He⁺ in a spherical cavity with a screening cloud: Temple and Lehmann bounds

In atomic units, H = −½∇² − 2/r + 1.5 − ½r² acts in the 3D continuum region r < 1, with ψ = 0 at r = 1. The terms after the first two are the potential of a uniform cloud of charge −1 that fills the ball. Enclose E, the lowest level with ℓ = 0. Levels are counted within that sector.

Bounds, including intermediate ones, are rounded outwards (lower ones down, upper ones up). Gaps and percentages come from the printed numbers.

If E < ρ ≤ E₂, the second level, then (H − E)(H − ρ) ≥ 0. That gives Temple's E ≥ ⟨H⟩ − variance/(ρ − ⟨H⟩) whenever ⟨H⟩ < ρ. The terms 1.5 − ½r² are at least 1. Removing the wall at r = 1 lowers every level, to the Coulomb level n = 2, so E₂ ≥ −2²/(2·2²) + 1 = 0.5000. A share 0.32 of the kinetic energy holds −2/r above its level n = 1, −2/0.32. The other 0.68 sees the empty cavity, whose second level exceeds 19.73, so E₂ ≥ 0.68·19.73 − 2/0.32 + 1 ≥ 8.166. The tangent 2/r ≤ (1/8)/r² + 8 turns the empty cavity's Bessel order 1/2 into 0. That function's second positive zero exceeds 5.52, so E₂ ≥ 5.52²/2 − 8 + 1 ≥ 8.235. Rounding down, take ρ = 8.

Put r = x and write the radial function as f(x). On 0 < x < 1,
  Hf = [−x f″ − 2f′ − (4 − 3x + x³)f]/(2x).
The measure is x² dx, and f needs f(1) = 0. The first three basis functions are
  f₁ = 1 − x,  Hf₁ = −1/x + 7/2 − (3/2)x − ½x² + ½x³
  f₂ = x − x²,  Hf₂ = −1/x + 1 + (7/2)x − (3/2)x² − ½x³ + ½x⁴
  f₃ = x² − x³,  Hf₃ = −3 + 4x + (7/2)x² − (3/2)x³ − ½x⁴ + ½x⁵
i, j | ⟨fᵢ, fⱼ⟩ | ⟨fᵢ, Hfⱼ⟩ | ⟨Hfᵢ, Hfⱼ⟩
1, 1 | 1/30 | 19/420 | 1907/5040
1, 2 | 1/60 | 13/336 | 5611/10080
2, 2 | 1/105 | 23/504 | 4933/5544
1, 3 | 1/105 | 73/2520 | 14171/27720
2, 3 | 1/168 | 97/2520 | 101011/110880
3, 3 | 1/252 | 199/5544 | 160423/144144

Alone, f₁ has ⟨H⟩ = 19/14 ≈ 1.357 and variance 9.509. Subtracting 9.509/6.643 ≈ 1.431 gives E ≥ −0.08.
The 2×2 secular equation 336ε² − 5608ε + 4805 = 0 has roots 0.90600 and 15.785 (rounded up), so E ≤ 0.90600. Lehmann's vector, which maximizes the Temple bound, is near
  f = 5f₁ − 3f₂ = 5 − 8x + 3x²,
  Hf = −2/x + 29/2 − 18x + 2x² + 4x³ − (3/2)x⁴,
with ⟨H⟩ = 10/11 ≈ 0.909 and variance 1.006. Subtracting 1.006/7.091 ≈ 0.142 gives E ≥ 0.767.
The 3×3 secular equation 1584ε³ − 95064ε² + 1136358ε − 937621 = 0 has roots 0.89046, 15.100 and 44.026 (rounded up), so E ≤ 0.89046. Lehmann's vector is near
  f = 16f₁ − 15f₂ + 5f₃ = 16 − 31x + 20x² − 5x³,
  Hf = −1/x + 26 − (113/2)x + 32x² + 8x³ − 10x⁴ + (5/2)x⁵,
with ⟨H⟩ = 42077/47212 ≈ 0.891235 and variance 0.04101. Subtracting 0.04101/7.109 ≈ 0.005769 gives E ≥ 0.88546.

More polynomials close the gap, which is given relative to Δ = E₂ − E ≈ 13.8:
functions | Ritz upper | Temple with Ritz's vector | Lehmann lower | gap/Δ | seconds
1 | 1.4 | −0.1 | −0.1 | 0.11 | 0.001
2 | 0.91 | 0.75 | 0.76 | 0.011 | 0.002
3 | 0.8905 | 0.8828 | 0.8858 | 3.4e-4 | 0.003
4 | 0.890122 | 0.890059 | 0.890087 | 2.5e-6 | 0.006
6 | 0.8901199262 | 0.8901199145 | 0.8901199208 | 3.9e-10 | 0.006

The lower bound that each floor gives, with three functions (the last is min Hψ/ψ for a polynomial with one node):
floor | ρ | Lehmann
free atom | 0.5 | no bound
shared kinetic energy | 8.166 | 0.88602
inverse-square tangent | 8.235 | 0.88608
local energy | 14.6 | 0.89002
At ρ = 8, raising the lower bound from 0.8858 to 0.8901199208 closes 92% of the 3-function gap.

Local-energy bounds on the lowest level at four values of ℓ:
ℓ | lower | upper
0 | 0.890 | 0.891
1 | 7.627 | 7.628
2 | 14.596 | 14.597
3 | 22.628 | 22.629
So E lies below every level of ℓ = 1, 2 and 3.